Building Bazley's bound for ¹Σg⁺, ³Σu⁺ and ¹Σu⁺ in two electrons on four charges 5/4 (line with spacings R, 2R/3 and R, R = 1.5 bohr)

Two electrons move in the continuum around fixed point charges: X(1), X(2), X(3) and X(4) lie on a line in that order, with spacings R, 2R/3 and R, where R = 1.5. In atomic units Ĥ = h₁ + h₂ + 1/r₁₂, with h = −∇²/2 − (5/4)/r_X(1) − (5/4)/r_X(2) − (5/4)/r_X(3) − (5/4)/r_X(4). Energies omit the Coulomb energy among the centres, (25/16)/1 + 2·(25/16)/1.5 + 2·(25/16)/2.5 + (25/16)/4 ≈ 5.286. The point group is D∞h, of whose rotations about the z axis only multiples of 45° are used to sort the states. In each of the sectors ¹Σg⁺ (totally symmetric), ³Σu⁺ (transforming like z) and ¹Σu⁺, the levels are E₀ ≤ E₁ ≤ …, with each multiplet counted once. Which configurations carry the lower bound on E₀?

Bounds are rounded outwards (lower ones down, upper ones up). Gaps and percentages come from the printed numbers.

The states of h below −0.626 are counted by the eigenvalues above 1 of its Birman–Schwinger kernel. Expanding that in 1540 Sturmians, with a bound on the rest, shows that eigenvalue number 28 is at most 0.976, so there are only 27: 5×σg + 4×σu + 3×πu + 2×πg + 2×δg + δu + φu. Gaussian orbitals |i⟩ approximate those, and 2×πu + 2×σu + 2×σg + πg + δg more, marked °, allow for correlation. Bounds on their residuals prove h ≥ Σ eᵢ|i⟩⟨i| − 0.626(1 − P), where P projects on all 39. These are the main ones used below, with their radius about the centre of charge, their mean inverse distance from each kind of centre (which shows where they sit) and their e:

orbital | √⟨r²⟩ | ⟨1/r_X(1)⟩ | ⟨1/r_X(2)⟩ | e
1σg | 1.06 | 0.54 | 1.34 | −3.404
1σu | 1.79 | 0.77 | 0.78 | −2.572
2σg | 2.19 | 0.85 | 0.64 | −2.092
1πu | 1.92 | 0.43 | 0.64 | −1.750
2σu | 2.5 | 0.60 | 0.74 | −1.416
3σg | 2.6 | 0.39 | 0.50 | −1.365
1πg | 2.7 | 0.44 | 0.45 | −1.270
3σu | 3.6 | 0.43 | 0.34 | −0.988
4σg | 4.2 | 0.34 | 0.34 | −0.961
4σu | 4.9 | 0.28 | 0.33 | −0.745
6σg° | 2.5 | 0.66 | 0.87 | −0.427
6σu° | 2.8 | 0.47 | 1.27 | −0.181

Without repulsion a configuration has its bare energy, the sum of its e. A state with an electron outside P is only known to lie above −3.404 − 0.626 = −4.030, a ceiling on every bound from these orbitals. Bazley's projection restores part of the repulsion: by Cauchy–Schwarz, 1/r₁₂ is at least the operator that is (Q r₁₂ Q)⁻¹ on a set Q of configurations and 0 elsewhere, so that replacement lowers every level. A bound is set either by an eigenvalue of the matrix inside Q or by something left outside. Q starts from the lowest configuration. Each later step adds the lowest one outside if that holds the bound down, and otherwise the one that gains most at that step. The first few give a certificate: with their bare energies D on a diagonal and a rounded matrix M ≥ Q r₁₂ Q, completing squares in D + M⁻¹ − x leaves as many negative ones as there are eigenvalues below x. That is done with the exact M⁻¹ and shown rounded, without terms under 0.0005, and rounding M and x can leave it a little below the table's row for the same configurations. The conclusions use each table's last row, and not these short certificates.

¹Σg⁺ has 7·8/2 (σg⊗σg) + 6·7/2 (σu⊗σu) + 5·6/2 (πu⊗πu) + 3·4/2 (πg⊗πg) + 3·4/2 (δg⊗δg) + 1·2/2 (δu⊗δu) + 1·2/2 (φu⊗φu) = 78 configurations. From above, 256 correlated Gaussians give −5.9345, which leaves 0.8735 to recover from bare (1σg)².

added to Q | its bare energy | bound set by | E₀ ≥ | recovered
(1σg)² | −3.404 − 3.404 = −6.808 | Q's matrix | −6.068 | 84.7%
1σg 2σg | −3.404 − 2.092 = −5.496 | Q's matrix | −6.046 | 87.2%
(1σu)² | −2.572 − 2.572 = −5.144 | Q's matrix | −6.037 | 88.3%
1σg 3σg | −3.404 − 1.365 = −4.769 | Q's matrix | −6.029 | 89.2%
1σu 2σu | −2.572 − 1.416 = −3.988 | Q's matrix | −6.022 | 90.0%
(1πu)² | −1.750 − 1.750 = −3.500 | Q's matrix | −6.017 | 90.6%
1σg 6σg° | −3.404 − 0.427 = −3.831 | Q's matrix | −6.013 | 91.0%
all 78 |  | Q's matrix | −5.970 | 95.9%

For the first three, with x = −6.037:

rows of M | rows of M⁻¹, to four decimals | diagonal of D + M⁻¹ − x
1.351  −0.397  0.288 | 0.7913  0.1246  −0.0679 | 0.0203
−0.397  2.193  −0.603 | 0.1246  0.5119  0.1212 | 1.0529
0.288  −0.603  2.251 | −0.0679  0.1212  0.4854 | 1.3784

The quadratic form is about 1.378(v₃ − 0.049v₁ + 0.088v₂)² + 1.042(v₂ + 0.125v₁)² + 0.0006v₁². Outside Q nothing is below 1σg 3σg at −4.769, so E₀ ≥ −6.037.

³Σu⁺ has 7·6 (σg⊗σu) + 5·3 (πu⊗πg) + 3·1 (δg⊗δu) = 60 configurations. From above, 256 correlated Gaussians give −5.4743, which leaves 0.5017 to recover from bare 1σg 1σu.

added to Q | its bare energy | bound set by | E₀ ≥ | recovered
1σg 1σu | −3.404 − 2.572 = −5.976 | Q's matrix | −5.522 | 90.5%
1σu 2σg | −2.572 − 2.092 = −4.664 | Q's matrix | −5.505 | 93.9%
1σg 2σu | −3.404 − 1.416 = −4.820 | Q's matrix | −5.498 | 95.3%
2σg 2σu | −2.092 − 1.416 = −3.508 | Q's matrix | −5.493 | 96.3%
1πu 1πg | −1.750 − 1.270 = −3.020 | Q's matrix | −5.492 | 96.5%
1σu 6σg° | −2.572 − 0.427 = −2.999 | Q's matrix | −5.491 | 96.7%
1σu 4σg | −2.572 − 0.961 = −3.533 | Q's matrix | −5.490 | 96.9%
all 60 |  | Q's matrix | −5.480 | 98.9%

For the first three, with x = −5.5:

rows of M | rows of M⁻¹, to four decimals | diagonal of D + M⁻¹ − x
2.21  −0.59  −0.41 | 0.4875  0.0823  0.0700 | 0.0115
−0.59  3.23  0.31 | 0.0823  0.3272  −0.0272 | 1.1632
−0.41  0.31  2.49 | 0.0700  −0.0272  0.4165 | 1.0965

The quadratic form is about 1.163(v₂ + 0.071v₁ − 0.023v₃)² + 1.096(v₃ + 0.066v₁)² + 0.0009v₁². Outside Q nothing is below 1σg 3σu at −4.392, so E₀ ≥ −5.5, against the table's −5.498.

¹Σu⁺ has 7·6 (σg⊗σu) + 5·3 (πu⊗πg) + 3·1 (δg⊗δu) = 60 configurations. From above, 256 correlated Gaussians give −5.2656, which leaves 0.7104 to recover from bare 1σg 1σu.

added to Q | its bare energy | bound set by | E₀ ≥ | recovered
1σg 1σu | −3.404 − 2.572 = −5.976 | Q's matrix | −5.361 | 86.6%
1σg 2σu | −3.404 − 1.416 = −4.820 | Q's matrix | −5.331 | 90.8%
1σu 2σg | −2.572 − 2.092 = −4.664 | Q's matrix | −5.326 | 91.5%
1πu 1πg | −1.750 − 1.270 = −3.020 | Q's matrix | −5.321 | 92.2%
1σg 6σu° | −3.404 − 0.181 = −3.585 | Q's matrix | −5.318 | 92.6%
1σg 4σu | −3.404 − 0.745 = −4.149 | Q's matrix | −5.312 | 93.5%
1σu 3σg | −2.572 − 1.365 = −3.937 | Q's matrix | −5.308 | 94.0%
all 60 |  | Q's matrix | −5.288 | 96.8%

For the first three, with x = −5.326:

rows of M | rows of M⁻¹, to four decimals | diagonal of D + M⁻¹ − x
1.627  −0.582  0.260 | 0.6792  0.1535  −0.0604 | 0.0292
−0.582  2.399  −0.447 | 0.1535  0.4719  0.0957 | 0.9779
0.260  −0.447  1.788 | −0.0604  0.0957  0.5920 | 1.2540

The quadratic form is about 1.254(v₃ − 0.048v₁ + 0.076v₂)² + 0.971(v₂ + 0.163v₁)² + 0.0005v₁². Outside Q nothing is below 1σg 3σu at −4.392, so E₀ ≥ −5.326.

Taking out of the full Q every configuration with an orbital of one symmetry lowers the bounds by:

orbitals | ¹Σg⁺ | ³Σu⁺ | ¹Σu⁺
σg | 0.838 (to bare (1σg)²) | 0.496 (to bare 1σg 1σu) | 0.688 (to bare 1σg 1σu)
σu | 0.029 | 0.496 (to bare 1σg 1σu) | 0.688 (to bare 1σg 1σu)
πu | 0.019 | 0.004 | 0.012
πg | 0.002 | 0.004 | 0.012
δg | 0.001 | under 0.001 | under 0.001
δu | under 0.001 | under 0.001 | under 0.001
φu | under 0.001 | unused | unused

The full bounds took 51 s. In the vector that attains each (uncertified), the slack comes from the projected repulsion and from replacing h by e. Those two parts reach from the unrounded bound up to that vector's own true energy, and so need not add up to the gap to the Gaussians' upper bound. That gap is also given relative to the ionization energy (the ion's ground energy, from a separate trial function, less this level's upper bound: −3.404 + 5.934 = 2.530 for ¹Σg⁺, −3.404 + 5.474 = 2.070 for ³Σu⁺, −3.404 + 5.265 = 1.861 for ¹Σu⁺).

sector | leading weights | true − projected repulsion | ⟨h₁ + h₂⟩ − bare | gap
¹Σg⁺ | (1σg)² 0.954, 1σg 2σg 0.028, (1σu)² 0.0086 | 0.8054 − 0.7641 = 0.0413 | 0.0024 | 0.0355 (1.4%)
³Σu⁺ | 1σg 1σu 0.983, 1σu 2σg 0.0086, 1σg 2σu 0.0064 | 0.4784 − 0.4735 = 0.0049 | 0.0014 | 0.0057 (0.28%)
¹Σu⁺ | 1σg 1σu 0.946, 1σg 2σu 0.042, 1σu 2σg 0.0056 | 0.6451 − 0.6197 = 0.0254 | 0.0026 | 0.0224 (1.2%)